Ground state of 13 particles with the inverse-cube repulsion 1/r³ on a prolate spheroid

13 identical classical particles lie on the spheroid ρ² + (z/2)² = 1 (ρ is the distance from the z axis). Each of the 78 pairs adds v = 1/r³, with r the straight-line distance. Enclose the lowest energy E₀ over all configurations.

Bounds are rounded outwards (lower ones down, upper ones up). Gaps come from the printed bounds.

The tangent in r² at r = 2.94 gives v ≥ 0.098378 − 0.006829r² (rounded outwards). All points lie in a ball of squared radius 4, so Σ_pairs r² ≤ 676, and E₀ ≥ 3.0. A regular 13-gon at ρ = 1 has the distances 0.479, 0.929, 1.326, 1.646, 1.87, 1.985. Unrounded, they give v = 9.12, 1.25, 0.429, 0.224, 0.153, 0.128, so E₀ ≤ 147.

The best of 600 numerical descents (point group C2), with its particles grouped by place on the meridian, and with distances and energies from the unrounded positions:
particles | ρ | z | azimuths φ (°) | nearest r | Σv within
1 | 0.127 | 1.984 | 177 | 1.162 | 0
3 | 0.78 to 0.84 | 1.1 to 1.26 | 0 100 251 | 1.16 to 1.21 | 1.180
1 | 0.972 | 0.466 | 180 | 1.233 | 0
3 | 0.99 to 1 | −0.2 to 0.2 | 31 111 310 | 1.29 to 1.3 | 1.033
1 | 0.972 | −0.466 | 242 | 1.233 | 0
3 | 0.78 to 0.84 | −1.26 to −1.1 | 61 171 321 | 1.16 to 1.21 | 1.180
1 | 0.127 | −1.984 | 244 | 1.162 | 0
Pairs between rows add 15.310. The total, verified and rounded up, gives E₀ ≤ 18.703.

Let K(x, x′) = Σ_m K_m(s, s′) cos m(φ − φ′), s being the place on the meridian. If each K_m is a positive semidefinite form in a few functions of s, then Σ_ij K, with i = j included, is a sum of squares. Subtracting it and sharing the one-body terms among the pairs gives E₀ ≥ 78 min [v − 2K(x, x′) + W(x) + W(x′)] with W = −K(x, x)/12. With functions adapted to the trial configuration above, a semidefinite program picks K at sampled positions, and the minimum is then bounded rigorously on small cells that cover all positions. Its dual, the relaxed optimum, is a pair distribution that no configuration need have. The table gives its (uncertified) particle count and mean z in zones cut midway between the rows above. Gaps are relative to 13a|v′(a)| = 22.0, with a = 1.21 the median nearest distance.
functions for m = 0, 1, … | relaxed optimum | lower bound | gap | seconds
4 2 | 2.52 at 1.97, 0.2 at 0.94, 3.76 at 0.62, 0.02 at 0.02, 3.78 at −0.61, 0.19 at −0.94, 2.53 at −1.97 | 11.08 | 35% | 5.7
6 3 2 | 1.6 at 1.84, 0.9 at 1.31, 4.02 at 0.58, 0.01 at 0.01, 4.19 at −0.6, 0.62 at −1.44, 1.66 at −1.83 | 16.11 | 12% | 5.7
8 6 4 2 1 | 1.03 at 1.97, 2.9 at 1.14, 1.57 at 0.46, 1.96 at ≈0, 1.6 at −0.46, 2.91 at −1.14, 1.03 at −1.97 | 18.413 | 1.3% | 7.8
11 8 7 6 4 2 | 0.99 at 2, 3.42 at 1.11, 0.16 at 0.46, 3.84 at ≈0, 0.18 at −0.44, 3.42 at −1.11, 0.99 at −1.99 | 18.521 | 0.83% | 7.5
13 12 11 9 8 6 5 3 1 | 1 at 1.99, 3.41 at 1.11, 0.22 at 0.52, 3.73 at ≈0, 0.23 at −0.51, 3.41 at −1.11, 1 at −1.99 | 18.572 | 0.60% | 18

Of the best kernel's gap of 0.131 (with shares from unrounded values), 43% is the trial's Σ_ij K, led by m = 2 (13%), m = 5 (7%), m = 1 (7%) and m = 4 (5%). Passing from sampled positions to whole cells loses 14%, and the rest is pairs above the minimum.

The number n of particles with |z| < 2 cos(3π/8) ≈ 0.765 is 5 in the trial and 4.18 in the best kernel's relaxed optimum. Once n is fixed, pairs with two, one or no particles there can have separate minima. For n = 5 a new kernel gives 10 × 0.239237 + 40 × 0.238885 + 28 × 0.236882 ≥ 18.580. One more kernel is made for n = 0 to 4 together and one for n = 6 to 13 together (52 s in all), and each n takes the best bound from any kernel, the earlier ones included:
n | E, at least
0 | 18.605
1 | 18.596
2 | 18.588
3 | 18.580
4 | 18.573
5 | 18.580
6 | 18.602
7 | 18.644
8 | 18.682
9 to 13 | 18.718
Bounds above 18.703 rule out all but n = 0 to 8 for a ground state. In all, 18.573 ≤ E₀ ≤ 18.703, a gap of 0.59% against the tangent's 71%.